The Neumann gap of a polyomino of 15 squares

· · A · · ·
· B C D E F
· G H I · ·
J K L M · ·
N · O · · ·

With ∂ψ/∂n = 0 on the boundary of these 15 unit squares, the continuum −∇² has λ₁ = 0. Bound λ₂. How good are the upper bounds from its area and moments?

Bounds are rounded outwards (lower ones down, upper ones up). Widths and ratios come from the printed bounds.

Let m be the mean of ψ on a square. Over adjacent pairs, Σ(m − m′)² ≤ ∫|∇ψ|², and the variance within the squares is at most ∫|∇ψ|²/π². Adding the variances between and within them gives 1/λ₂ ≤ 1/a + 1/π², where a is the gap of the squares' graph Laplacian.

Dropping BG, DI, KL and LM leaves a tree. Join every pair of squares by its path. By Cauchy–Schwarz, 15/a is at most the largest total length of the paths through one link.

link | smaller side | sizes | each side's summed distances to it | total length
CH | ABCDEF | 6, 9 | 8, 16 | 6×9 + 9×8 + 6×16 = 222
GH | GJKN | 4, 11 | 6, 20 | 4×11 + 11×6 + 4×20 = 190
GK | JKN | 3, 12 | 3, 31 | 3×12 + 12×3 + 3×31 = 165
CD | DEF | 3, 12 | 3, 27 | 3×12 + 12×3 + 3×27 = 153
JK | JN | 2, 13 | 1, 43 | 2×13 + 13×1 + 2×43 = 125
DE | EF | 2, 13 | 1, 39 | 2×13 + 13×1 + 2×39 = 117
HI | IM | 2, 13 | 1, 27 | 2×13 + 13×1 + 2×27 = 93
HL | LO | 2, 13 | 1, 27 | 2×13 + 13×1 + 2×27 = 93
JN | N | 1, 14 | 0, 56 | 14 + 56 = 70
EF | F | 1, 14 | 0, 52 | 14 + 52 = 66
IM | M | 1, 14 | 0, 40 | 14 + 40 = 54
LO | O | 1, 14 | 0, 40 | 14 + 40 = 54
AC | A | 1, 14 | 0, 32 | 14 + 32 = 46
BC | B | 1, 14 | 0, 32 | 14 + 32 = 46

So a ≥ 5/74 and λ₂ ≥ 0.0671. The full Laplacian has the diagonal (1, 2, 4, 3, 2, 1, 3, 4, 3, 2, 3, 4, 2, 1, 1). With 0.22 taken off it, the pivots are 0.780, 1.78, 1.94, 2.26, 1.34, 0.033, 1.73, 0.176, −105, 1.78, 1.85, 3.18, 1.63, 0.021, 0.063. Only I's is negative, so a > 0.22 and λ₂ ≥ 0.215. From above, try a bilinear ψ with these corner values:

  ·   ·   4   3   ·   ·   ·
  ·  −1   2   4  12  19  22
  ·  −2  −1   3   9  19  22
−14  −9  −4   0   1   ·   ·
−15 −13  −6  −3  −1   ·   ·
−16 −16  −5  −6   ·   ·   ·

Summed from A to O, ∫|∇ψ|² = (12 + 52 + 82 + 322 + 456 + 54 + 220 + 150 + 280 + 120 + 274 + 112 + 52 + 34 + 28)/6 = 1124/3, ∫ψ² = (384 + 34 + 184 + 1924 + 8058 + 15156 + 682 + 84 + 514 + 5910 + 2440 + 436 + 46 + 8116 + 910)/36 = 22439/18 and ∫ψ = 1. Without its mean, ψ gives λ₂ ≤ 0.301. On triangles of diameter h, Crouzeix–Raviart elements with Liu's correction, and conforming linear ones, give these lower and upper bounds:

h | edges | lower | upper | width/upper | time
1 | 102 | 0.242 | 0.302 | 20% | 8 ms
1/2 | 384 | 0.257 | 0.281 | 8.5% | 10 ms
1/4 | 1488 | 0.2642 | 0.2730 | 3.2% | 30 ms
1/8 | 5856 | 0.2667 | 0.2702 | 1.3% | 0.2 s (also bounding λ₃ to λ₆)

From the picture's lower left corner, the centroid is (77/30, 73/30), the variances of x and y are 1691/900 and 1331/900, and their covariance is 166/225. So 4x + 3y, less its mean, gives λ₂ ≤ 0.410, which is 1.5 times the table's 0.2702. The disc of equal area (Szegő–Weinberger) gives 1.8412²π/15 ≤ 0.711, or 2.6 times.